A moment bootstrap for the Hubbard model with exchange on the chain at n = 1

Spin-½ electrons move on an infinite one-dimensional lattice. The bonds are j–(j+1). Each site has two bonds.

  H = Σ_bonds [−t T_ij + J S_i·S_j] + Σ_sites (U/2) q_i²,

with T_ij = Σ_σ (c†_iσ c_jσ + h.c.), q_i = n_i − 1 and S_i the spin at i. Here t = 1, J = 0.4 and U = 5. There is n = 1 electron per site, and e is the ground-state energy per site. Which families of operators raise the lower bound on e most?

Bounds on e are rounded outwards (lower ones down, upper ones up). Gaps and percentages come from the rounded bounds.

For any operators O_a, the matrix ⟨O_a† O_b⟩ is positive semidefinite. The expectation values (moments) of a ground state averaged over the symmetries of H, particle–hole included, obey this. So the least energy of all symmetric moments that do, and that have the given density, is a lower bound, which a sum of squares certifies. The equation of motion
  [c_1↑, H] = −[c_0↑ + c_2↑] + 5(n_1↓ − ½) c_1↑ + 0.2([S_0 + S_2]·σ c_1)↑
suggests which O to try, with σ the Pauli matrices.

Positive density matrices on single bonds, kept throughout, give e ≥ −1.3414. At that optimum the amplitudes g = ⟨c†_i↑ c_j↑⟩ around a site have Σg² = 2 × 0.410² ≈ 0.336, above Pauli's limit ⟨n↑⟩(1 − ⟨n↑⟩) = 0.500 × 0.500 ≈ 0.250. Operators are taken from windows: those of radius 0 to 10, counted in bonds, around the sites 0 1 2 3 4 5 6 7 hold 8, 10, 12, 14, …, 26 and 28 sites. Taking as O every c_i and c†_i in the largest window gives −1.2541. That optimum has Σg² = 2 × 0.31898² ≈ 0.203. The site is empty, spin up, spin down or doubly occupied with probabilities 0.0575, 0.4425, 0.4425 and 0.0575, for which Cauchy–Schwarz allows 0.4425(√0.0575 + √0.0575)² ≈ 0.102, so no state has these moments. Adding b_iσ = (2n_i,−σ − 1)c_iσ gives −0.8562. With windows of radius 0, 1, 2, 3, 5, 8 and 10 this bound is −0.8569, −0.8563, −0.8562, −0.8562, −0.8562, −0.8562 and −0.8562.

Upper bounds come from trial states. Uncorrelated sites, filled at random so as to minimize just the on-site terms, have energy 0. A Hartree–Fock state in a doubled cell (local spins up to 0.43, hardly any net spin) gives e ≤ −0.4764. Matrix-product states of bond dimension 16, 40 and 100 give e ≤ −0.6283, −0.6292 and −0.6293. A gap is the distance from a lower bound to −0.6293, relative to the energy 0.6293 gained over the uncorrelated sites.

Each round now tries every remaining family and keeps the best. One-site operators fill the window of radius 7, and the others that of radius 6, which has 19 bonds. Here a pair i, j is a bond; a triple i, j, k is any three connected sites; l is two bonds from i. Adjoints and all spin components are included. The 4-site ρ is the density matrix of the sites 0 1 2 3. A ground state also has ⟨[H, O]⟩ = 0, which is tried for number-conserving O of low degree whose equation needs no new moments. Trials above a size limit were skipped. Each entry is the rise of the rounded lower bound, in percent of the distance 0.2269 from −0.8562 to the upper bound, and 0 stands for anything under 0.05.
family | new moments at first | round 1 | round 2 | round 3 | round 4 | round 5
{n_i, n_i², S_i, c†_i c_j} | 150 | 35.4 | 0 | 2.2 | 0.1 | 0
{c_i c_i, c_i c_j} | 56 | 0 | 0 | 0 | 0 | 0
q_i c_j | 72 | 11.4 | 0.2 | 0.3 | 0.2 | not tried
S_i c_j | 98 | 75.4 | kept | kept | kept | kept
c†_i c_j c_j | 72 | 3.7 | 0.2 | 0.4 | 0.3 | not tried
S_i S_j | 53 | 31.6 | 0 | 0 | 0 | 0
q_i q_j | 19 | 0 | 0 | 0 | 0 | 0
c†_i c_j c_k | 363 | 34.5 | 2.8 | 3.9 | kept | kept
c_i c_j c_k | 40 | 0 | 0 | 0 | 0 | 0
S_i c_l | 99 | 11.3 | 2.7 | 2.6 | 1.2 | kept
S_i S_l | 52 | 0 | 0 | 0.3 | 0 | 0
4-site ρ | 252 | 72.0 | 4.5 | kept | kept | kept
⟨[H, O]⟩ = 0 | 0 | no equations | no equations | 0 | 0 | 0.1
Once 4-site ρ is in, the gain from {n_i, n_i², S_i, c†_i c_j} grows from 0% to 2.2%. Most of what 4-site ρ offered in round 1 is also supplied by S_i c_j. Most of what {n_i, n_i², S_i, c†_i c_j} offered in round 1 is also supplied by S_i c_j.

In the ladder each row adds to those above it. The last columns are some uncertified means at one optimum. Sums and limits use their unrounded values.
added | moments | largest matrix | seconds for this solve alone | lower bound | gap | q_i² | T_ij | S_i·S_j | Σg² | its Cauchy–Schwarz limit
bonds only | 7 | 4 | <0.1 | −1.3414 | 113% | 0.213 | 1.638 | −0.590 | 0.336 | 0.168
c_i | 20 | 28 | <0.1 | −1.2541 | 99% | 0.115 | 1.276 | −0.664 | 0.203 | 0.102
b_i | 46 | 56 | <0.1 | −0.8562 | 36% | 0.129 | 0.916 | −0.654 | 0.105 | 0.112
S_i c_j | 144 | 94 | 0.1 | −0.6852 | 8.9% | 0.135 | 0.864 | −0.399 | 0.093 | 0.117
4-site ρ | 386 | 94 | 0.4 | −0.6751 | 7.3% | 0.135 | 0.854 | −0.400 | 0.091 | 0.117
c†_i c_j c_k | 872 | 202 | 5 | −0.6662 | 5.9% | 0.135 | 0.847 | −0.391 | 0.090 | 0.117
S_i c_l | 1161 | 238 | 9 | −0.6635 | 5.4% | 0.136 | 0.850 | −0.387 | 0.090 | 0.118
⟨[H, O]⟩ = 0 | 1161 | 238 | 10 | −0.6632 | 5.4% | 0.138 | 0.854 | −0.386 | 0.091 | 0.119
all the others at once | 2170 | 314 | 24 | −0.6437 | 2.3% | 0.137 | 0.839 | −0.366 | 0.088 | 0.118
A spin with two neighbours has Σ_j S_i·S_j ≥ −1. In the row 'b_i', a site holds a spin with probability 0.872, which allows −0.872, yet the sum is −1.307. The later rows respect this to 0.01.

From the bound −0.6632 after round 5, leaving out c_i costs 0.0190; S_i c_j costs 0.0162; 4-site ρ costs 0.0079; c†_i c_j c_k costs 0.0059; b_i costs 0.0055; S_i c_l costs 0.0029; ⟨[H, O]⟩ = 0 costs 0.0003.

The gap 0.0144 of the best bound splits among the terms of H by the difference of their uncertified means:
term | coefficient per site | mean in the bound | in the best trial state | part of the gap
q_i² | 2.5 | 0.13659 | 0.13272 | −0.00968
T_ij | −1 | 0.83882 | 0.81591 | 0.02291
S_i·S_j | 0.4 | −0.36588 | −0.36309 | 0.00112
These approximate parts add up to 0.01435.

Result: −0.6437 ≤ e ≤ −0.6293, a gap of 2.3%. The best mean-field energy found, −0.4764, is too high by 0.1529 to 0.1673.